The quadrupole moment Θ_zz of arsine from density matrices under an energy cap

Arsine, AsH₃, has three equal bonds from As, spaced evenly about the z axis at the polar angle ∠HAsz, one of them in the yz plane. It has As–H = 1.53 Å and ∠HAsz = 56°. Ĥ is the Coulomb Hamiltonian of 8 electrons (28 more are frozen) in 7 orbitals: 7a₁² 5e⁴ 8a₁² of Hartree–Fock (RHF) in cc-pVDZ, and the 3 virtual combinations closest to the STO-3G space. Its rounded integrals define a finite-basis problem, not the continuum one. Energies are in mEh, with totals counted from E(RHF) = −2235.898 Eh. The Fock levels are 7a₁ −829 (68% on As), 5e −491 (57% on H), 8a₁ −381 (84% on As), 6e 324 (57% on As) and 9a₁ 477 (52% on H). Percentages are uncertified weights of orbitals on sets of like atoms and, below, of vectors in excitations i → a of the RHF determinant (only the largest are listed).

ψ is the lowest of 260 ¹A′ states (in Cs), and A is the quadrupole moment Θ_zz, ½Σq(3z² − r²) over all charges q, about the centre of nuclear charge (in ea₀²). Operators are projected on these states. Enclose ⟨A⟩ in ψ by semidefinite programs over the 365 elements of the one- and two-electron density matrices, given the electron number N, the spin S and an upper bound U on the energy. Bounds are rounded outwards. Widths are taken from the printed bounds; other table entries, intermediate steps and diagnostics use unrounded values.

The one-electron matrix of A has the rounded eigenvalues −2.7, 0.01, 0.58 (×2), 0.78, 1.21 (×2), and the nuclei and frozen electrons add −1.93. Filling the unrounded ones from either end with 4 pairs gives A₋ = −5 ≤ A ≤ A₊ = 5.7. Shell by shell, RHF gives −1.932 (nuclei and frozen electrons) + 2×0.156 (7a₁) + 4×1.168 (5e) − 2×2.313 (8a₁) ≈ −1.57. Every state has ⟨O†O⟩ ≥ 0 for O ~ aa (D), a†a† (Q) and a†a (G), and ⟨O†O + OO†⟩ ≥ 0 for aaa (T1) and a†aa (T2). For O ~ a†a that keep its spin and spatial symmetry, the eigenstate ψ also obeys 11 Brillouin equations ⟨[Ĥ, O]⟩ = 0 (B) and, being the lowest, stability, ⟨[O†, [Ĥ, O]]⟩ ≥ 0 (St). So ⟨A⟩ lies between the extremes of A over all density matrices that pass these tests and have ⟨Ĥ⟩ ≤ U; no gap is needed. With U = −49.24, from full CI, verified dual solutions give these intervals, whose widths are in units of 0.0633, the distance from RHF's −1.5734 to the uncertified true −1.5101:
conditions | largest block | seconds | energy ≥ | ⟨A⟩ | width
D and occupations ≤ 2 | 18 | 0.50 | −1792 | [−4.5, 5.4] | 160
DQ | 18 | 0.62 | −97 | [−2.3, −0.2] | 33
DQG | 29 | 1.2 | −54.8 | [−1.84, −1.18] | 10
DQG + B | 29 | 1.2 | −54.8 | [−1.65, −1.36] | 4.6
DQG + T1 + T2 | 185 | 27 | −49.287 | [−1.540, −1.480] | 0.95
DQG + T1 + T2 + B | 185 | 29 | −49.287 | [−1.523, −1.497] | 0.41

B removes 56% of the DQG width. It cannot raise the energy bound, since the relaxed set is closed under orbital rotations. T1 and T2 take the distance from that bound to U from 5.56 to 0.047, for which a square-root law predicts a width of 0.66×√(0.047/5.56) ≈ 0.061; it is 0.06. Keeping occupations between 0 and 2, DQG + B gives [−1.67, −1.33] without D, [−1.72, −1.10] without Q and [−1.9, −0.7] without G.

On states of this N and S, with the squares O†O sorted by O's spin, the DQG certificates read, with rounded multipliers, A + 1.84 ⪰ 0.0250(U − Ĥ) + squares, whose mean in ψ includes 34% from singlet G, 27% from triplet Q and 23% from triplet G; and −1.18 − A ⪰ 0.0337(U − Ĥ) + squares, whose mean in ψ includes 38% from singlet G, 22% from singlet Q and 22% from triplet Q. DQG's extreme one-electron density matrices (uncertified) differ most in:
element | of A | at the minimum | in ψ | at the maximum
8a₁–9a₁ | 1.05 | −0.114 | 0.020 | 0.135
5e–6e | 0.16 | −0.028 | 0.006 | 0.027
7a₁–9a₁ | 0.37 | −0.032 | −0.009 | 0.007
8a₁ | −2.31 | 1.978 | 1.980 | 1.956
The minimum has |⟨[Ĥ, O]⟩| = 140 for the rotation of 8a₁ into 9a₁, and a violated doublet T2 condition, led by a†(5e) a(5e) a(9a₁). The maximum has |⟨[Ĥ, O]⟩| = 140 for the rotation of 8a₁ into 9a₁, and a violated doublet T2 condition, led by a†(8a₁) a(7a₁) a(6e).

Looser caps give these intervals, beside the extremes over genuine states under the same cap:
cap U | all ¹A′ states (uncertified) | DQG | DQG + B | DQG + B + St
none | – | [A₋, 5.7] | [−4.6, 5.3] | [−3.9, 4.4]
0 (RHF) | [−2.3, −0.3] | [−2.4, −0.2] | [−1.9, −0.8] | [−1.9, −0.8]
−47.8 (CISD) | [−1.67, −1.34] | [−1.87, −1.13] | [−1.67, −1.33] | [−1.67, −1.33]
−49.24 (full CI) | [−1.522, −1.498] | [−1.84, −1.18] | [−1.65, −1.36] | [−1.65, −1.36]

Under the RHF cap, DQG + B gives a narrower interval than perfect knowledge of which density matrices belong to states would. With no cap, B and St leave 78% of DQG's interval, and B alone 93%. The RHF value, −1.5734, is first excluded by DQG + T1 + T2, and DQG + T1 + T2 + B proves that correlation in this space raises ⟨A⟩ by 0.050 to 0.077 ea₀². ⟨A⟩ is negative, as DQ is the first to prove.